Band bottom of a base-centred orthorhombic array of quantum dots with space group Cccm

A particle in the infinite continuum has H = −∇²/(4π²) + V. The cell is spanned by perpendicular vectors of lengths 1, 1.25 and 1.5, with the extra translation (1/2, 1/2, 0). With centres in fractional coordinates, V = −20 in balls of radius 0.12 centred at (1/8, 1/8, 1/8), (1/8, 1/8, 7/8), (1/8, 7/8, 3/8), (1/8, 7/8, 5/8), (3/8, 3/8, 1/8), (3/8, 3/8, 7/8), (3/8, 5/8, 3/8) and (3/8, 5/8, 5/8); and V = 0 elsewhere. Bound its least energy E₀.

Bounds are rounded outwards (lower ones down, upper ones up), and each term in a sum's upper bound is rounded up. Percentage widths come from the printed numbers.

The balls fill f = 16×(4π/3)×0.12³/1.875 ≈ 0.061766 of the cell. So ⟨V⟩ ≈ −1.2353, its variance is σ² ≈ 23.18, and −20 ≤ E₀ ≤ −1.23. Wave vectors are listed in the reciprocal basis, so exp(2πi G·r) is periodic for integers G = (h, j, l) with h + j even, and |G|² = h² + 0.64j² + (4/9)l². The ground state is periodic, and every wave but the constant has kinetic energy t = |G|² ≥ 4/9. Temple's bound fails, since 4/9 − 20 doesn't exceed ⟨V⟩. Capping all those t at 4/9 lowers H to 4/9 + V minus 4/9 times the projector on the constant. So E is a lower bound if 4/9 + V − E is positive, with harmonic mean at least 4/9. At E = −19.59 that mean is 1/(0.061766/(4/9 − 0.41) + 0.938234/(4/9 + 19.59)) ≈ 0.543.

The Fourier coefficients are V(G) = V f F S, where F = 3(sin x − x cos x)/x³ at x = 2π|G| × radius, and S is the mean of exp(−2πi G·r) over the centres. Let w sum |V(G)|² over a set of equivalent G, so that by Parseval the w total σ². Among the first shells, it vanishes for (0, 0, 1), (0, 0, 2), (0, 2, 0), (0, 2, 1), (1, 1, 2), (2, 0, 0) and (0, 0, 3). Off the constant, H ≥ t − 20, so by the Schur complement any E below −176/9 with Σ w/(t − 20 − E) ≤ ⟨V⟩ − E is a lower bound. Try E = −19.56, with F and w calculated from unrounded values:

G | count | t | x | F | S | w | w/(t − 0.44) ≤
(1, 1, 0) | 4 | 1.64 | 0.97 | 0.910 | 0.5 | 1.263 | 1.053
(1, 1, 1) | 8 | 469/225 | 1.09 | 0.886 | −0.354 | 1.199 | 0.730

The remaining 20.72, or 89% of σ², has t ≥ 976/225 and adds at most 5.316. The total, 7.099, is under ⟨V⟩ − E ≥ 18.324, so E₀ ≥ −19.56, which beats −19.59.

In real space, cut out a ball of radius 0.187 around each dot, with a free (Neumann) wall, which can only lower the energy. These don't overlap, and H ≥ 0 between them. At E = −10.79 the radial solution sin(qr)/r has q ≈ 19.068, no node, and u′/u ≈ −24.97 at r = 0.12. The outer solution, with decay rate 20.639 and no slope at the wall, has the lower value −24.98 there. Joined, they make a positive u with Hu ≥ Eu, so E₀ ≥ −10.79, which is better than −19.56.

Now keep all waves below t = Λ, and write [g] for a function's matrix in them. Schur's bound subtracts ([V²] − [V]²)/(Λ − 20 − E) from [V]. Capping the kinetic energy at Λ replaces [V] by [1/(Λ + V − E)]⁻¹ − Λ + E, since a positive g is at least [1/g]⁻¹. Either way, E is a lower bound if t plus that matrix has no eigenvalue below E.

waves | Λ | Ritz (upper) | Schur | capped | width/(⟨V⟩ − E₀) | time
1 | 4/9 | −1.23 | −20.75 | −19.59 | 207% | 4 ms
17 | 2.56 | −2.37 | −20.43 | −17.70 | 173% | 7 ms
43 | 5.64 | −3.46 | −19.94 | −15.27 | 133% | 10 ms
157 | 11.4 | −7.11 | −17.30 | −12.55 | 61% | 54 ms
399 | 21.9 | −9.36 | −12.81 | −11.04 | 19% | 0.3 s
983 | 40.3 | −10.09 | −10.72 | −10.56 | 5.3% | 2.7 s

So −10.56 ≤ E₀ ≤ −10.09. The table's percentages take ⟨V⟩ − E₀ as 8.8547. From 157 waves on, the width falls about as Λ^−1.9. The Ritz state has kinetic energy 6.6, and 84% of its weight in the balls, which fill 6.2%.

Second-order perturbation theory has Σw/t ≈ 0.770 + 0.575, plus at most 4.777. Its energy, in [−7.36, −2.58], is provably too high.

At other strengths:

V scaled by | ⟨V⟩ | capped, one wave | E₀ from 399 waves
−1 | 1.24 | 0.02 | [0.320, 0.354]
0.25 | −0.31 | −4.59 | [−0.695, −0.638]
1 | −1.24 | −19.59 | [−11.04, −9.36]
4 | −4.94 | −79.59 | [−70, −59]